Ground-state bootstrap of two coupled Kerr oscillators with two-photon driving

Bosonic modes a and b have, with no cut-off on the number of quanta,
  H = a†²a² − 0.5(a†² + a²) + b†²b² − b†b − 0.25(a†²b² + b†²a²).
Bound its lowest eigenvalue E₀ on both sides.

Bounds are rounded outwards (lower ones down, upper ones up). Widths, growth factors and percentages come from the printed numbers.

Means are taken in a ground state, averaged over b → −b, a → −a and complex conjugation, so they are real. The equations of motion are
  [a, H] = 2a†a² − 0.5a†b² − a†
  [b, H] = −0.5b†a² + 2b†b² − b
Stationarity, ⟨[O, H]⟩ = 0, gives
  O = a²: 4⟨a†a³⟩ − ⟨a†ab²⟩ + 2⟨a²⟩ − 2⟨a†a⟩ − 0.5⟨b²⟩ − 1 = 0
  O = b²: −⟨b†a²b⟩ + 4⟨b†b³⟩ − 0.5⟨a²⟩ = 0
  O = b†²a²: 4⟨a†b†²a³⟩ + ⟨a†²b†a²b⟩ − 4⟨b†³a²b⟩ − ⟨a†b†²ab²⟩ + 0.5⟨a†²a²⟩ + 2⟨b†²a²⟩ − 2⟨a†ab²⟩ − 0.5⟨b†²b²⟩ − ⟨b²⟩ = 0
No operator lowers the ground energy, so ⟨O†[H, O]⟩ ≥ 0:
  O = a: −2⟨a†²a²⟩ + 0.5⟨b†²a²⟩ + ⟨a²⟩ ≥ 0
  O = a†: 2⟨a†²a²⟩ − 0.5⟨b†²a²⟩ − ⟨a²⟩ + 4⟨a†a⟩ ≥ 0
  O = b: 0.5⟨b†²a²⟩ − 2⟨b†²b²⟩ + ⟨b†b⟩ ≥ 0
  O = b†: −0.5⟨b†²a²⟩ + 2⟨b†²b²⟩ + 3⟨b†b⟩ − 1 ≥ 0
  O = a†a: ⟨b†²a²⟩ + 2⟨a²⟩ ≥ 0
  O = a†b: 0.5⟨a†b†²a³⟩ + 2⟨a†²b†a²b⟩ − 0.5⟨b†³a²b⟩ − 2⟨a†b†²ab²⟩ − ⟨b†a²b⟩ + 0.5⟨b†²a²⟩ + 5⟨a†b†ab⟩ − 2⟨b†²b²⟩ + ⟨b†b⟩ ≥ 0

For a short certificate, H equals −1.3 + v†Gv, where the positive pivots of G's Gaussian elimination show that it is a sum of squares:
  v = (b², a², b†b, b†², 1), G = [0.11889, −0.25, 0.0555, 0, 0.052; −0.25, 1, 0, 0, −0.5; 0.0555, 0, 0.877, −0.0555, −0.94672; 0, 0, −0.0555, 0.00411, 0.059; 0.052, −0.5, −0.94672, 0.059, 1.29178], pivots ≈ 0.12, 0.47, 0.82, 3.6×10⁻⁴, 0.017
So E₀ ≥ −1.3. With squares only, the optimum has ⟨(b†b − 1)(b†b − 2)⟩ = −0.035, which no whole number of quanta allows. Imposing the sign of such products, near the mean numbers that diagonalization gives for the Kerr modes and their total, closes 37% of its distance from the best upper bound found below.

By themselves, squares O†O with O above degree 2 add nothing, since their leading terms can't cancel. They count in the rows that impose both ⟨O†O⟩ ≥ 0 and ⟨O†[H, O]⟩ ≥ 0, which do not use the products. The table has the least and greatest ⟨H⟩ that the constraints allow, for all O up to a degree, from exactly checked semidefinite duals. The width between them is relative to 0.609, the best upper bound's gain over the best coherent state, whose energy is about −0.667.

constraints | free moments | lower | upper | width | seconds
squares only | 15 | −1.28075 | none | — | 0.05
squares and such products | 15 | −1.27893 | none | — | 0.1
both, degree 2 | 23 | −1.28075 | −0.312 | 1.6 | 0.1
both, degree 3 | 47 | −1.2770 | −0.959 | 0.52 | 0.4
both, degree 4 | 82 | −1.275828710 | −1.27582854 | 2.8×10⁻⁷ | 2

A trial state with 30 oscillator states a mode gives E₀ ≤ −1.275828709. With constraints left out at degree 3, each bound's distance from the opposite end of the best interval, [−1.275828710, −1.275828709], grows by the factor in brackets:

restriction | lower | upper
O above degree 2 only annihilates | −1.2774 (×1.3) | −0.493 (×2.5)
O above degree 2 has at most one creation operator | −1.2770 (×1.0) | −0.677 (×1.9)
no O above degree 2 mixes modes | −1.2787 (×2.5) | −0.773 (×1.6)
⟨O†[H, O]⟩ ≥ 0 only to degree 2, stationarity kept | −1.2770 (×1.0) | −0.680 (×1.9)
⟨O†O⟩ only to degree 2 | −1.2790 (×2.7) | −0.830 (×1.4)

With ⟨H⟩ at most the trial state's energy, the constraints bound other means, beside uncertified values.

mean of | certified at degree 3 | an optimum with squares only
a†a | [0.27, 1.11] | 1.11
b†b | [1.014, 1.081] | 1.07
a†²a² | [0.3037, 0.3097] | 0.32
a†² + a² | [1.0994, 1.1077] | 1.12
a†b†ab | [0.27, 1.18] | 1.19

The best coherent state, rounded to a = 0.8 and b = 0.8, gives E₀ ≤ −0.665. On the Fock states |1, 1⟩, |1, 3⟩, |3, 1⟩, |3, 3⟩, |5, 1⟩,
  H = [−1, 0, −0.5√6, 0, 0; 0, 3, −1.5, −0.5√6, 0; −0.5√6, −1.5, 5, 0, −√5; 0, −0.5√6, 0, 9, −0.5√30; 0, 0, −√5, −0.5√30, 19],
and the vector (1, 0.08, 0.22, 0.02, 0.03) gives E₀ ≤ −1.27498.